Electron capture from B⁴⁺ (n = 4) into O⁷⁺ (n = 6)

An electron in ℝ³ has H = −½Δ − 8/r_A − 5/r_B in atomic units, with A and B fixed R apart. In ξ = (r_A+r_B)/R and η = (r_B−r_A)/R, the level 9lσ of OB¹²⁺ has axial angular momentum m = 0, no node in ξ and 8 nodes in η, and 10mσ has one more in η (the names are those of the united atom). How close do their energies E come for 20 ≤ R ≤ 35?

Bounds are rounded outwards (lower ones down, upper ones up). Percentages and the tables' bounds on the gap come from the printed numbers.

A's n = 6 parabolic state with n₁ = 0, n₂ = 5 has E ≈ −8/9 − 5/R − 225/(8R²) − 5175/(32R³), and B's n = 4 state with n₂ = 3 has E ≈ −25/32 − 8/R − 144/(5R²) − 2496/(25R³). To order 1/R these uncertified curves meet at 3/(31/288) = 27.9, and with all their terms at 27.3. Their combinations have 5 + 3 = 8 or 9 nodes in η.

With E = −2p²/R², 2r_Ar_B(H−E) is the sum of X = −∂(ξ²−1)∂ + p²(ξ²−1) − 13Rξ on ξ > 1 and Y = −∂(1−η²)∂ + p²(1−η²) − 3Rη on |η| < 1. Both levels use X's lowest eigenvalue α, with Y's ninth or tenth β. Those never coincide, so 9lσ and 10mσ can't cross. As α + β grows with p and vanishes at a level, the level is above a trial energy exactly when α + β > 0 there. On Laguerre and Legendre series, X and Y are diagonal plus a sum of squares. Dropping the squares beyond a cut gives exact floors under α and β, and zeroing the coefficients beyond it gives ceilings.
At R = 26.965 and p = 20.2238, 9lσ has α ≤ −318.639 and β ≤ 318.635, so α + β ≤ −0.004, and 10mσ has α ≥ −318.640 and β ≥ 318.644, so α + β ≥ 0.004. In Y, 409.0(1−η²) − 80.90η crests at η = −0.10 with the value 413.0, 94.4 above 9lσ's β ≈ 318.6, so the electron has to tunnel from B to A.

At 26.965, cuts at N Laguerre and L Legendre terms give:
N | L | 9lσ | 10mσ | apart by at least | time
2 | 17 | [−2.23, −1.11] | [−1.95, −1.02] | overlap | 10 ms
2 | 19 | [−1.60, −1.12] | [−1.18, −1.07] | overlap | 10 ms
2 | 21 | [−1.175, −1.124] | [−1.135, −1.111] | overlap | 10 ms
2 | 24 | [−1.1342, −1.1249] | [−1.1335, −1.1243] | overlap | 10 ms
3 | 27 | [−1.125081, −1.125025] | [−1.125020, −1.124972] | 0.000005 | 10 ms
4 | 30 | [−1.1250299, −1.1250295] | [−1.1249780, −1.1249776] | 0.0000515 | 10 ms

From 20 to 35 the two trade places. The last column has each one's probability (uncertified) of being on B's side of the crest in Y's potential.
R | 9lσ | 10mσ | gap ≤ | on B
20 | [−1.278, −1.277] | [−1.246, −1.245] | 0.033 | 0.95, 0.06
26.93 | [−1.12554, −1.12553] | [−1.12540, −1.12539] | 0.00015 | 0.96, 0.04
26.95 | [−1.125239, −1.125238] | [−1.125163, −1.125162] | 7.7×10⁻⁵ | 0.86, 0.14
26.965 | [−1.12502959, −1.12502958] | [−1.12497769, −1.12497768] | 5.20×10⁻⁵ | 0.51, 0.49
26.98 | [−1.124844, −1.124843] | [−1.124771, −1.124770] | 7.4×10⁻⁵ | 0.14, 0.86
27 | [−1.12462, −1.12461] | [−1.12448, −1.12447] | 0.00015 | 0.04, 0.96
35 | [−1.060, −1.059] | [−1.037, −1.036] | 0.024 | <0.01, >0.99

A table says nothing between its rows, but the product RE falls as R grows, by the virial theorem. So on a stretch [x, y] the gap is at least (y × 10mσ's floor at y − x × 9lσ's ceiling at x)/y. For instance,
on [34.24, 35], (34.24×1.064 − 35×1.037)/35 ≥ 0.00389;
on [33.56, 34.24], (33.56×1.068 − 34.24×1.043)/34.24 ≥ 0.00378;
on [32.94, 33.56], (32.94×1.072 − 33.56×1.049)/33.56 ≥ 0.00319;
on [26.96533, 26.96594], (26.96533×1.125025 − 26.96594×1.124966)/26.96594 ≥ 3.35×10⁻⁵;
on [26.96472, 26.96533], (26.96472×1.125033 − 26.96533×1.124974)/26.96533 ≥ 3.35×10⁻⁵;
on [26.96411, 26.96472], (26.96411×1.125041 − 26.96472×1.124982)/26.96472 ≥ 3.35×10⁻⁵;
on [20.17, 20.85], (20.17×1.271 − 20.85×1.225)/20.85 ≥ 0.00454;
on [20, 20.17], (20×1.277 − 20.17×1.242)/20.17 ≥ 0.0242.
173 stretches prove a gap of at least 3.00×10⁻⁵, 280 stretches (5.7 s) prove 4.80×10⁻⁵, and 465 stretches (9.4 s) prove 5.10×10⁻⁵. So the least gap is in [5.10×10⁻⁵, 5.20×10⁻⁵], which fixes it to 2.0%; its top end is 0.0067% of B⁴⁺'s n = 4 binding energy.

The slopes of the two series differ by 3/R² + 1.35/R³ − 186/R⁴ = 0.00383 at R = 27.0. With that, Landau–Zener theory (no bound) gives even odds of capture in one passage at the radial speed π(5.20×10⁻⁵)²/(2 ln 2 × 0.00383) = 1.6×10⁻⁶.